The band edge of a layered potential

(a) A particle on the line has H = −d²/dx² + V (ħ²/2m = 1). V is periodic, and each period has layers of widths w = (1, 1/4, 1/4, 1/2, 1/2) and heights h = (0, 2, 8, 2, 8). Enclose the bottom E₀ of the spectrum.
(b) As in (a), with h = (0, 2, 8, 4, 8).
(c) As in (a), with h = (0, 2, 8, 6, 8).

Bounds are rounded outwards (lower ones down, upper ones up), the free gap is rounded down, and the rank-one test's sum is rounded up. Percentages come from the rounded numbers as printed.

(a) The bottom belongs to a periodic function, and H ≥ V + W′ − W² for any W. The mean of V is μ = (1/2 + 2 + 1 + 4)/(5/2) = 3, an upper bound. With W′ = μ − V, W passes the interfaces at 0, 3, 13/4, 2, 5/2, 0 plus a constant, so centring it gives E₀ ≥ 3 − (13/8)² = 23/64 > 0.359.

On one period −d²/dx² ≥ Δ(1 − |1⟩⟨1|), with Δ ≤ 4π²/(Σw)², the free gap, and |1⟩ the normalized constant. By Cauchy–Schwarz, H ≥ E if E < Δ and Σw/(h + Δ − E) ≤ Σw/Δ. Here 16π²/25 > 25/4 = Δ, and E = 7/4 passes the rank-one test: 2/9 + 1/26 + 1/50 + 1/13 + 1/25 ≤ 0.3977 ≤ 2/5. So E₀ ≥ 7/4 = 1.75.

For an upper bound let g be periodic with mean zero and g″ = V − μ, so that ∫Vg = −∫g′². At depth t in each layer, the first-order correction is
  g = −1/10 + 15t/8 − 3t²/2: ∫g′² = 57/64, ∫g² = 221/1600
  g = 11/40 − 9t/8 − t²/2: ∫g′² = 301/768, ∫g² = 3611/614400
  g = −3/80 − 11t/8 + 5t²/2: ∫g′² = 133/768, ∫g² = 4271/614400
  g = −9/40 − t/8 − t²/2: ∫g′² = 31/384, ∫g² = 881/19200
  g = −33/80 − 5t/8 + 5t²/2: ∫g′² = 175/384, ∫g² = 673/9600
In all ∫g′² = 255/128, ∫g² = 5467/20480 and ∫(V − μ)g² = −207/2560. So 1 + g gives E₀ ≤ 3 + (−255/128 − 207/2560)/(5/2 + 5467/20480) = 42515/18889 < 2.251.

So 1.750 ≤ E₀ ≤ 2.251, a gap of 65% of the depth below V's mean (0.769). Numerically (uncertified) E₀ ≈ 2.2312. On the same scale the lower bounds 0.359 and 1.750 miss it by 243% and 63%, and the upper bounds 3.000 and 2.251 by 100% and 2.6%.

(b) The mean of V is μ = (1/2 + 2 + 2 + 4)/(5/2) = 17/5, an upper bound. With W′ = μ − V, W passes the interfaces at 0, 17/5, 15/4, 13/5, 23/10, 0 plus a constant, so centring it gives E₀ ≥ 17/5 − (15/8)² = −37/320 > −0.116, no better than min V.

Here 16π²/25 > 25/4 = Δ, and E = 2 passes the rank-one test: 4/17 + 1/25 + 1/49 + 2/33 + 2/49 ≤ 0.3972 ≤ 2/5. So E₀ ≥ 2.

At depth t in each layer, the first-order correction is
  g = −1/20 + 83t/40 − 17t²/10: ∫g′² = 5299/4800, ∫g² = 1639/8000
  g = 13/40 − 53t/40 − 7t²/10: ∫g′² = 10849/19200, ∫g² = 25109/3072000
  g = −1/20 − 67t/40 + 23t²/10: ∫g′² = 6337/19200, ∫g² = 39269/3072000
  g = −13/40 − 21t/40 + 3t²/10: ∫g′² = 237/3200, ∫g² = 3023/32000
  g = −41/80 − 9t/40 + 23t²/10: ∫g′² = 6223/9600, ∫g² = 7769/96000
In all ∫g′² = 1045/384, ∫g² = 123257/307200 and ∫(V − μ)g² = −10573/48000. So 1 + g gives E₀ ≤ 17/5 + (−1045/384 − 10573/48000)/(5/2 + 123257/307200) < 2.387.

So 2.000 ≤ E₀ ≤ 2.387, a gap of 38% of the depth below V's mean (1.03). Numerically (uncertified) E₀ ≈ 2.3701. On the same scale the lower bounds −0.116 and 2.000 miss it by 241% and 36%, and the upper bounds 3.400 and 2.387 by 100% and 1.6%.

(c) The mean of V is μ = (1/2 + 2 + 3 + 4)/(5/2) = 19/5, an upper bound. With W′ = μ − V, W passes the interfaces at 0, 19/5, 17/4, 16/5, 21/10, 0 plus a constant, so centring it gives E₀ ≥ 19/5 − (17/8)² = −229/320 > −0.716, no better than min V.

Here 16π²/25 > 25/4 = Δ, and E = 13/6 passes the rank-one test: 12/49 + 3/73 + 3/145 + 6/121 + 6/145 ≤ 0.3977 ≤ 2/5. So E₀ ≥ 13/6 > 2.166.

At depth t in each layer, the first-order correction is
  g = 91t/40 − 19t²/10: ∫g′² = 6451/4800, ∫g² = 6863/24000
  g = 3/8 − 61t/40 − 9t²/10: ∫g′² = 4927/6400, ∫g² = 33331/3072000
  g = −1/16 − 79t/40 + 21t²/10: ∫g′² = 3511/6400, ∫g² = 62671/3072000
  g = −17/40 − 37t/40 + 11t²/10: ∫g′² = 1159/9600, ∫g² = 15461/96000
  g = −49/80 + 7t/40 + 21t²/10: ∫g′² = 2989/3200, ∫g² = 1127/12000
In all ∫g′² = 2379/640, ∫g² = 58591/102400 and ∫(V − μ)g² = −52171/192000. So 1 + (4/5)g gives E₀ ≤ 19/5 + (−7137/2000 − 52171/300000)/(5/2 + 58591/160000) < 2.495.

So 2.166 ≤ E₀ ≤ 2.495, a gap of 25% of the depth below V's mean (1.33). Numerically (uncertified) E₀ ≈ 2.4715. On the same scale the lower bounds −0.716 and 2.166 miss it by 240% and 23%, and the upper bounds 3.800 and 2.495 by 100% and 1.8%.